The occupation of π₃ in acrylonitrile from energy bounds alone

Acrylonitrile, C₃H₃N, is the planar all-trans zigzag CH₂–CH(CN), numbered 1 to 2 in that order, with C3–N4 on C2. Its chain bonds lie in the yz plane at ±30° to +y, with the even atoms towards +z, and all its angles are 120° (180° at a triple bond), with the zigzag continued by the CN on C2. It has C1–C2 = 1.34, C2–C3 = 1.43, C3–N4 = 1.16 and C–H = 1.09 Å. Ĥ is the Coulomb Hamiltonian of 4 π electrons (24 more are frozen) in 4 orbitals: π₁² π₂² of Hartree–Fock (RHF) in cc-pVDZ, and the 2 virtual π combinations closest to the STO-3G space. Its rounded integrals define a finite-basis problem, not the continuum one. Energies are in mEh, with totals counted from E(RHF) = −169.780 Eh. The Fock levels are π₁ −516 (40% on C3), π₂ −393 (36% on C1), π₃ 186 (46% on C1) and π₄ 403 (42% on C3). Percentages are uncertified weights of orbitals on atoms and, below, of vectors in excitations i → a of the RHF determinant (only the largest are listed).

ψ is the lowest of 20 ¹A′ states (in Cs), and A is the occupation of π₃, the number of electrons in that orbital. Operators are projected on these states. Enclose ⟨A⟩ in ψ from the concavity of the lowest energy of Ĥ + λA, using a sharp floor under the second level and these trial states, found anew at each λ in fixed orbitals: Ritz vectors in the Hartree–Fock determinant's Krylov spaces. Bounds are rounded outwards. Widths are taken from the printed bounds; other table entries, intermediate steps and diagnostics use unrounded values.

As exceptions, the worked example's bounds on ⟨A⟩, its δ, each λ* and ratios quoted in the text come from the printed numbers. The Ritz bound U is rounded up, and Temple's L down.

The RHF value is 0. A's spectrum lies between A₋ = 0 and A₊ = 2. With ψ as a trial state, the lowest ¹A′ level of Ĥ + λA obeys E₀(λ) ≤ E₀(0) + λ⟨A⟩. So ⟨A⟩ is enclosed by a Ritz bound U ≥ E₀(0) and Temple's L = E − σ²/(β − E) ≤ E₀(±λ), where E and σ are a trial state's mean energy and spread. β is the second level (at λ = 0, 29% π₁ → π₃) rounded down, and is proved by an untimed Cholesky factorization after lifting the lowest state. λ is in mEh.

Krylov 4 (4 functions) has U = −51.955. At λ = 20, L = −50.3608 − 7.1836²/(360 + 50.3608) ≈ −50.487, so ⟨A⟩ ≥ (−50.487 + 51.955)/20 ≈ 0.073. At λ = −20, L = −53.7043 − 9.0755²/(314 + 53.7043) ≈ −53.929, so ⟨A⟩ ≤ (−51.955 + 53.929)/20 ≈ 0.099.
λ | E | σ | β | L | ⟨A⟩
−100 | −62.817 | 15.9 | 211 | −63.738 | ≤ 0.118
−50 | −56.671 | 11.1 | 277 | −57.037 | ≤ 0.102
−20 | −53.704 | 9.08 | 314 | −53.929 | ≤ 0.099
−10 | −52.809 | 8.53 | 326 | −53.002 | ≤ 0.105
−5 | −52.377 | 8.28 | 331 | −52.557 | ≤ 0.121
0 | −51.956 | 8.04 | 337 | −52.122 | –
5 | −51.543 | 7.81 | 343 | −51.698 | ≥ 0.051
10 | −51.140 | 7.59 | 349 | −51.285 | ≥ 0.067
20 | −50.361 | 7.18 | 360 | −50.487 | ≥ 0.073
50 | −48.214 | 6.19 | 392 | −48.301 | ≥ 0.073
100 | −45.163 | 5.11 | 440 | −45.217 | ≥ 0.067

Summed over excited states, the uncertified curvature −E₀″(0) is χ = 2×0.103²/390 (29% π₁ → π₃) + 2×0.220²/665 (37% π₂² → π₃²) + 2×0.179²/753 (29% π₁ π₂ → π₃²) + 2×0.159²/866 (27% π₁ π₂ → π₃ π₄) + … ≈ 0.000405. If the uncertainty δ = U − L(0) = 0.167 and χ stayed constant, ±λ would give a width of 2δ/λ + χλ, which is least, 0.023, at λ* = √(0.334/0.000405) ≈ 29. Of the actual 0.026, rounding aside, about 37% comes from the error of U, 32% from curvature and the rest from the errors of L. Upper bounds E cannot replace L: doing so at λ = ±2 would claim [0.08302, 0.08379], and miss the true 0.08468.

For each trial space, trying round λ in a range set by λ*, the excitation gap and A's spread, and with the width in units of 0.0847, the distance from RHF's 0 to the uncertified true 0.0847:
trial | dimension | ms each | δ | λ* | best λ tried | lower | upper | width
RHF | 1 | <0.1 | 130 | 800 | 1000, −100 | A₋ | A₊ | 24
Krylov 2 | 2 | 0.1 | 12 | 240 | 500, −100 | 0.02 | 0.35 | 3.9
Krylov 4 | 4 | 0.2 | 0.17 | 29 | ±20 | 0.073 | 0.099 | 0.31
Krylov 6 | 6 | 0.3 | 0.0073 | 6.0 | ±5 | 0.0823 | 0.0873 | 0.059
Krylov 8 | 8 | 0.4 | 4.8×10⁻⁵ | 0.49 | ±0.5 | 0.08448 | 0.08489 | 0.0048

From Krylov 4 to Krylov 8, δ shrinks 3500-fold and the width 63-fold. The largest changes of occupation from RHF are π₁ −0.050, π₂ −0.080, π₃ +0.085 and π₄ +0.046 (uncertified).

Varying C1–C2, with new orbitals but λ kept near its best value above, Krylov 8 gives:
C1–C2 | RHF value | β − U | δ | λ | lower | upper
1.20 Å | 0 | 448 | 1.1×10⁻⁵ | ±0.2 | 0.06622 | 0.06639
1.34 Å | 0 | 389 | 4.8×10⁻⁵ | ±0.5 | 0.08448 | 0.08489
1.50 Å | 0 | 337 | 0.00019 | ±1 | 0.1179 | 0.1191
1.60 Å | 0 | 310 | 0.00041 | ±1 | 0.1453 | 0.1472

So ⟨A⟩ rises at each step from 1.20 Å to 1.60 Å.